Charge transfer with eight strictly correlated electrons on 9 sites of a square lattice

A finite lattice model has eight electrons, at most two per site. The sites are A (1,0), B (0,1), C (1,1), D (2,1), E (0,2), F (1,2), G (0,3), H (1,3), J (2,3):

    A
  B C D
  E F
  G H J

The Coulomb pair energy 120/r is rounded to w = 120, 85, 60, 54, 42, 40, 38 at squared distances r² = 1, 2, 4, 5, 8, 9, 10. A pair on one site has w = 180. For 0 ≤ x ≤ 1 the mean occupations are ρ = A 0.2 + x, B 0.9, C 1.5 − x, D 0.6, E 1.2, F 2 − x, G 0.4 + x, H 0.8, J 0.4. A plan is a mixture of configurations (lists of occupied sites) with these means, and V(x) is the least mean repulsion of any plan.

The pair energies are
    A   B   C   D   E   F   G   H   J
A 180  85 120  85  54  60  38  40  38
B     180 120  60 120  85  60  54  42
C         180 120  85 120  54  60  54
D             180  54  85  42  54  60
E                 180 120 120  85  54
F                     180  85 120  85
G                         180 120  60
H                             180 120
J                                 180

Lower bounds. For a potential u on the sites, let c be the least of repulsion minus summed u over the 2907 configurations. Averaging over a plan gives V(x) ≥ c + Σ u_i ρ_i(x), a line of slope u_A + u_G − u_C − u_F. Each u below is optimal at the stated x, and a configuration that attains c is in brackets.
1. At x = 0, u = (10, 181, 307, 80, 270, 394, 72, 173, 0) has c = 2556 − 1809 = 747 (ABCDEFFH) and Σuρ = 1952.6 − 619x, so V ≥ 2699.6 − 619x.
2. At x = 1, u = (89, 166, 226, 47, 280, 282, 192, 194, 0) has c = 2168 − 1339 = 829 (AABDEFGH) and Σuρ = 1666.4 − 227x, so V ≥ 2495.4 − 227x.
3. Lines 1 and 2 cross at x ≈ 0.52, where u = (19, 187, 272, 62, 301, 328, 144, 177, 0) has c = 2305 − 1490 = 815 (ABCDEFGH) and Σuρ = 1833.7 − 437x, so V ≥ 2648.7 − 437x.
4. Lines 1 and 3 cross at x ≈ 0.28, where u = (33, 210, 309, 84, 289, 365, 95, 173, 0) has c = 2556 − 1828 = 728 (ABCDEFFH) and Σuρ = 1962.7 − 546x, so V ≥ 2690.7 − 546x.
5. Lines 2 and 3 cross at x = 0.73, where u = (29, 197, 257, 47, 311, 313, 175, 177, 0) has c = 2305 − 1506 = 799 (ABCDEFGH) and Σuρ = 1807.6 − 366x, so V ≥ 2606.6 − 366x.
6. Lines 1 and 4 cross at x ≈ 0.12, where u = (12, 189, 292, 65, 272, 371, 74, 173, 0) has c = 2556 − 1745 = 811 (ABCDEFFH) and Σuρ = 1885.9 − 577x, so V ≥ 2696.9 − 577x.
7. Lines 3 and 4 cross at x ≈ 0.39, where u = (37, 195, 294, 88, 278, 350, 99, 173, 0) has c = 2484 − 1693 = 791 (ABCDEEFH) and Σuρ = 1888.3 − 508x, so V ≥ 2679.3 − 508x.
8. Lines 3 and 5 cross at x ≈ 0.59, where u = (19, 187, 257, 47, 301, 313, 144, 177, 0) has c = 2305 − 1445 = 860 (ABCDEFGH) and Σuρ = 1772.2 − 407x, so V ≥ 2632.2 − 407x.
9. Lines 1 and 6 cross at x ≈ 0.06, where u = (10, 181, 292, 65, 270, 379, 72, 173, 0) has c = 2556 − 1749 = 807 (ABCDEFFH) and Σuρ = 1891.1 − 589x, so V ≥ 2698.1 − 589x.
10. Lines 4 and 6 cross at x = 0.2, where u = (33, 210, 311, 84, 289, 367, 95, 173, 0) has c = 2556 − 1834 = 722 (ABCDEFFH) and Σuρ = 1969.7 − 550x, so V ≥ 2691.7 − 550x.
11. Lines 3 and 7 cross at x ≈ 0.43, where u = (15, 173, 272, 66, 283, 328, 126, 173, 0) has c = 2305 − 1436 = 869 (ABCDEFGH) and Σuρ = 1790.7 − 459x, so V ≥ 2659.7 − 459x.
12. Lines 5 and 8 cross at x ≈ 0.62, where u = (19, 187, 257, 47, 301, 313, 171, 177, 0) has c = 2305 − 1472 = 833 (ABCDEFGH) and Σuρ = 1783 − 380x, so V ≥ 2616 − 380x.
13. Lines 6 and 10 cross at x ≈ 0.19, where u = (14, 191, 292, 65, 274, 371, 76, 173, 0) has c = 2556 − 1751 = 805 (ABCDEFFH) and Σuρ = 1891.3 − 573x, so V ≥ 2696.3 − 573x.
14. Lines 5 and 12 cross at x ≈ 0.67, where u = (23, 191, 257, 47, 305, 313, 175, 177, 0) has c = 2305 − 1488 = 817 (ABCDEFGH) and Σuρ = 1793.8 − 372x, so V ≥ 2610.8 − 372x.

Upper bounds. At both ends, and wherever the highest line changes, a plan attains it:
x = 0: 0.2 ABCDEFFH + 0.2 BCCEFFGJ + 0.2 BCCEFFHJ + 0.2 BCDEFFGH + 0.1 BCDEEFFH + 0.1 CCDEEFFH costs 0.2·2556 + 0.2·2672 + 0.2·2773 + 0.2·2618 + 0.1·2816 + 0.1·2942 = 2699.6.
Lines 1 and 9, x = 1.5/30 = 0.05: 0.25 BCCEFFGJ + 0.2 ABCDEFFH + 0.2 BCDEFFGH + 0.15 BCCEFFHJ + 0.1 BCDEEFFH + 0.05 ACDEEFFH + 0.05 CCDEEFHH costs 0.25·2672 + 0.2·2556 + 0.2·2618 + 0.15·2773 + 0.1·2816 + 0.05·2645 + 0.05·2721 = 2668.65.
Lines 9 and 6, x = 1.2/12 = 0.1: 0.3 BCCEFFGJ + 0.2 ABCDEFFH + 0.2 BCDEFFGH + 0.1 ABCEFFHJ + 0.1 BCDEEFFH + 0.1 CCDEEFHH costs 0.3·2672 + 0.2·2556 + 0.2·2618 + 0.1·2491 + 0.1·2816 + 0.1·2721 = 2639.2.
Lines 6 and 13, x = 0.6/4 = 0.15: 0.25 BCDEFFGH + 0.2 ABCDEFFH + 0.2 BCCEFFGJ + 0.1 ACCEEFHH + 0.1 BCDEFFGJ + 0.05 ABCEFFHJ + 0.05 BCCEEFHJ + 0.05 BCDEEFFH costs 0.25·2618 + 0.2·2556 + 0.2·2672 + 0.1·2668 + 0.1·2445 + 0.05·2491 + 0.05·2672 + 0.05·2816 = 2610.35.
Lines 13 and 10, x = 4.6/23 = 0.2: 0.3 BCDEFFGH + 0.2 ABCDEFFH + 0.1 ABCEFFGJ + 0.1 ACCEEFHH + 0.1 BCCEEFHJ + 0.1 BCCEFFGJ + 0.1 BCDEFFGJ costs 0.3·2618 + 0.2·2556 + 0.1·2394 + 0.1·2668 + 0.1·2672 + 0.1·2672 + 0.1·2445 = 2581.7.
Lines 10 and 4, x = 1/4 = 0.25: 0.3 BCDEFFGH + 0.2 ABCEFFGJ + 0.15 ABCDEFFH + 0.1 ACCEEFHH + 0.1 BCCEEFHJ + 0.1 BCDEFFGJ + 0.05 BCCDEFGH costs 0.3·2618 + 0.2·2394 + 0.15·2556 + 0.1·2668 + 0.1·2672 + 0.1·2445 + 0.05·2562 = 2554.2.
Lines 4 and 7, x = 11.4/38 = 0.3: 0.3 ABCEFFGJ + 0.3 BCDEFFGH + 0.1 ABCDEFFH + 0.1 ACCEEFHH + 0.1 BCCDEEHH + 0.1 BCDEFFGJ costs 0.3·2394 + 0.3·2618 + 0.1·2556 + 0.1·2668 + 0.1·2564 + 0.1·2445 = 2526.9.
Lines 7 and 11, x = 19.6/49 = 0.4: 0.3 ABCEFFGJ + 0.2 BCDEFFGH + 0.1 ABCDEFGH + 0.1 ABDEFFGH + 0.1 ACCEEFHH + 0.1 BCCDEEHH + 0.1 BCDEFFGJ costs 0.3·2394 + 0.2·2618 + 0.1·2305 + 0.1·2361 + 0.1·2668 + 0.1·2564 + 0.1·2445 = 2476.1.
Lines 11 and 3, x = 11/22 = 0.5: 0.3 ABCEFFGJ + 0.3 ABDEFFGH + 0.1 ABCDEFGH + 0.1 BCCDEEHH + 0.1 BCCEFGHJ + 0.1 CCDEEFGH costs 0.3·2394 + 0.3·2361 + 0.1·2305 + 0.1·2564 + 0.1·2496 + 0.1·2672 = 2430.2.
Lines 3 and 8, x = 16.5/30 = 0.55: 0.25 ABCEFFGJ + 0.25 ABDEFFGH + 0.15 ABCDEFGH + 0.15 BCCEFGHJ + 0.1 ACDEEFGH + 0.05 BCCDEEHH + 0.05 BCDEEFGH costs 0.25·2394 + 0.25·2361 + 0.15·2305 + 0.15·2496 + 0.1·2419 + 0.05·2564 + 0.05·2587 = 2408.35.
Lines 8 and 12, x = 16.2/27 = 0.6: 0.2 ABCDEFGH + 0.2 ABCEFFGJ + 0.2 ABDEFFGH + 0.1 ABCEFGHJ + 0.1 ACDEEFGH + 0.1 BCCEFGHJ + 0.1 BCDEEFGH costs 0.2·2305 + 0.2·2394 + 0.2·2361 + 0.1·2258 + 0.1·2419 + 0.1·2496 + 0.1·2587 = 2388.
Lines 12 and 14, x = 5.2/8 = 0.65: 0.2 ABCDEFGH + 0.2 ABCEFGHJ + 0.2 ABDEFFGH + 0.15 ABCEFFGJ + 0.1 ACDEEFGH + 0.1 BCDEEFGH + 0.05 BCCEFGGJ costs 0.2·2305 + 0.2·2258 + 0.2·2361 + 0.15·2394 + 0.1·2419 + 0.1·2587 + 0.05·2490 = 2369.
Lines 14 and 5, x = 4.2/6 = 0.7: 0.2 ABCDEFGH + 0.2 ABCEFGHJ + 0.2 ABDEFFGH + 0.1 ABCEFFGJ + 0.1 ABCEFGGJ + 0.1 ACDEEFGH + 0.1 BCDEEFGH costs 0.2·2305 + 0.2·2258 + 0.2·2361 + 0.1·2394 + 0.1·2256 + 0.1·2419 + 0.1·2587 = 2350.4.
Lines 5 and 2, x = 111.2/139 = 0.8: 0.2 ABCDEFGH + 0.2 ABCEFGGJ + 0.2 ABCEFGHJ + 0.2 ABDEFFGH + 0.1 ABDEEFGH + 0.1 ACDEEFGH costs 0.2·2305 + 0.2·2256 + 0.2·2258 + 0.2·2361 + 0.1·2359 + 0.1·2419 = 2313.8.
x = 1: 0.2 AABDEFGH + 0.2 ABCEFGGJ + 0.2 ABCEFGHJ + 0.2 ABDEFGGH + 0.1 ABDEEFGH + 0.1 ACDEEFGH costs 0.2·2168 + 0.2·2256 + 0.2·2258 + 0.2·2271 + 0.1·2359 + 0.1·2419 = 2268.4.
Mixing neighbouring plans attains it in between, so V is exact throughout. Its greatest sag below its end-to-end chord is 54.09, and relative to that the largest gap was 81% with 2 lines, 21% with 3, 18% with 4, 6.0% with 5 or 6, 2.8% with 7 to 10, 1.2% with 11 and 0.32% with 12 or 13.

At a kink two potentials are optimal, so their difference stops a combination of counts n from fluctuating:
x | slope | in every optimal plan
0.05 | −619 → −589 | n(CDF) = 4
0.1 | −589 → −577 | 4n(B) + n(AEG) − 4n(F) = −2, and also n(AEG) = 2
0.15 | −577 → −573 | n(ABEG) = 3
0.2 | −573 → −550 | 23n(F) + 19n(HJ) + 4n(E) = 69, and also n(EF) = 3
0.25 | −550 → −546 | n(CF) = 3
0.3 | −546 → −508 | 19n(ADG) + 15n(HJ) + 4n(E) = 57, and also n(ADEG) = 3
0.4 | −508 → −459 | 49n(G) + 27n(E) + 22n(HJ) = 98, and also n(EG) = 2
0.5 | −459 → −437 | 9n(EG) + 7n(B) + 2n(AH) − 2n(D) = 27, and also n(BEG) = 3
0.55 | −437 → −407 | n(CDF) = 3
0.6 | −407 → −380 | n(G) = 1
0.65 | −380 → −372 | n(ABEG) = 4
0.7 | −372 → −366 | n(ABE) = 3
0.8 | −366 → −227 | 91n(A) + 48n(GH) + 31n(DJ) = 218, and also n(A) = 1
For any bias b between −366 and −227, V(x) − bx is least at x = 0.8.